A trapped atom with Weyl spin–orbit coupling

A spin-½ particle in three continuum dimensions has H = ½p² + ½r² + 0.75σ·p + 0.1σ·L, with Pauli matrices σ and ħ = m = 1. Enclose E, the second level of total angular momentum J = 5/2.

Bounds, including intermediate ones, are rounded outwards (lower ones down, upper ones up). Relative gaps and percentages come from the printed numbers.

The oscillator states (n, ℓ) in this sector have ℓ = 2 or 3, and energy 2n + ℓ + 3/2. On them σ·L = 2 and −4. The term in σ·p joins (n, 2) to (n, 3), with the squared element 0.5625(n + 7/2), and (n, 3) to (n + 1, 2), with 0.5625(n + 1). The sector is a chain with energies aᵢ and bonds bᵢ from i to i + 1:
i | n, ℓ | aᵢ | bᵢ²
0 | 0, 2 | 3.7 | 63/32
1 | 0, 3 | 4.1 | 0.5625
2 | 1, 2 | 5.7 | 81/32
3 | 1, 3 | 6.1 | 1.125
4 | 2, 2 | 7.7 | 99/32
5 | 2, 3 | 8.1 | 1.6875
6 | 3, 2 | 9.7 | 3.65625
7 | 3, 3 | 10.1 | 2.25
8 | 4, 2 | 11.7 | 4.21875
9 | 4, 3 | 12.1 | 2.8125

Cutting the chain gives upper bounds. For lower bounds, Cauchy–Schwarz trades each bond b of the tail for shifts −w and −b²/w of its two sites. If the tail then stays above ε, there are at most as many levels below ε as negative pivots dᵢ = aᵢ − ε − bᵢ²/dᵢ₊₁.

Keep 4 sites, with w alternating between 0.41 and 0.88 from b₃ on. Site 4 becomes 7.7 − 0.88 − 1.125/0.41 ≥ 4.07, and site 5 becomes 8.1 − 0.41 − (99/32)/0.88 ≥ 4.17. Every two sites these rise by 0.63 and 1.4. At ε = 4.05:
  d₃ = 2.05 − 0.41 ≈ 1.64
  d₂ = 1.65 − (81/32)/1.64 ≈ 0.10655
  d₁ = 0.05 − 0.5625/0.10655 ≈ −5.229
  d₀ = −0.35 + (63/32)/5.229 ≈ 0.027
With one negative pivot, E ≥ 4.05. The plain cut at ε = 4.22 has
  d₃ = 1.88
  d₂ = 1.48 − (81/32)/1.88 ≈ 0.1336
  d₁ = −0.12 − 0.5625/0.1336 ≈ −4.33
  d₀ = −0.52 + (63/32)/4.33 ≈ −0.065
With two negative pivots, E ≤ 4.22.

Keep 8 sites, with w alternating between 0.32 and 0.55 from b₇ on. Site 8 becomes 11.7 − 0.55 − 2.25/0.32 ≥ 4.118750, and site 9 becomes 12.1 − 0.32 − 4.21875/0.55 ≥ 4.109545. Every two sites these rise by 0.24 and 0.98. At ε = 4.057241:
  d₇ = 6.042759 − 0.32 ≈ 5.722759
  d₆ = 5.642759 − 3.65625/5.722759 ≈ 5.003862622
  d₅ = 4.042759 − 1.6875/5.003862622 ≈ 3.7055195257
  d₄ = 3.642759 − (99/32)/3.7055195257 ≈ 2.8078558296
  d₃ = 2.042759 − 1.125/2.8078558296 ≈ 1.6420974033
  d₂ = 1.642759 − (81/32)/1.6420974033 ≈ 0.101285276
  d₁ = 0.042759 − 0.5625/0.101285276 ≈ −5.510862
  d₀ = −0.357241 + (63/32)/5.510862 ≈ 0.0000080
With one negative pivot, E ≥ 4.057241. The plain cut at ε = 4.057271 has
  d₇ = 6.042729
  d₆ = 5.642729 − 3.65625/6.04273 ≈ 5.037663
  d₅ = 4.042729 − 1.6875/5.037663 ≈ 3.7077522
  d₄ = 3.642729 − (99/32)/3.7077522 ≈ 2.8083286
  d₃ = 2.042729 − 1.125/2.8083286 ≈ 1.64213485
  d₂ = 1.642729 − (81/32)/1.64213485 ≈ 0.10129043
  d₁ = 0.042729 − 0.5625/0.10129043 ≈ −5.510609
  d₀ = −0.357271 + (63/32)/5.510609 ≈ −0.0000056
With two negative pivots, E ≤ 4.057271.

In exact arithmetic, with gaps relative to the oscillator energy 1:
sites | first w | lower | upper | relative gap | seconds
2 | 0.84 | 3.5 | 5.4 | 1.9 | 0.04
3 | 1.7 | 3.9 | 5.0 | 1.1 | 0.03
4 | 0.41 | 4.05 | 4.22 | 0.17 | 0.04
5 | 0.84 | 4.056 | 4.094 | 0.038 | 0.04
6 | 0.34 | 4.0572 | 4.0611 | 0.0039 | 0.03
8 | 0.32 | 4.057241 | 4.057271 | 3.0e-5 | 0.04
10 | 0.31 | 4.057242220 | 4.057242309 | 8.9e-8 | 0.04

The eigenstate's weights on sites 0 to 7 are about 0.1170, 0.0076, 0.4158, 0.3904, 0.0557, 0.0125, 8.5e-4 and 9.4e-5 (uncertified). Second-order perturbation theory from site 1 gives 4.1 + (63/32)/0.4 − 0.5625/1.6 ≈ 8.670, which is above the best upper bound by 461% of 1.

The lowest level at four values of J:
J | without σ·p | lower | upper
1/2 | 1.5 | 0.81606 | 0.81607
3/2 | 2.6 | 1.58422 | 1.58423
5/2 | 3.7 | 2.38519 | 2.38520
7/2 | 4.8 | 3.20585 | 3.20586
Of these, J = 1/2 is the lowest.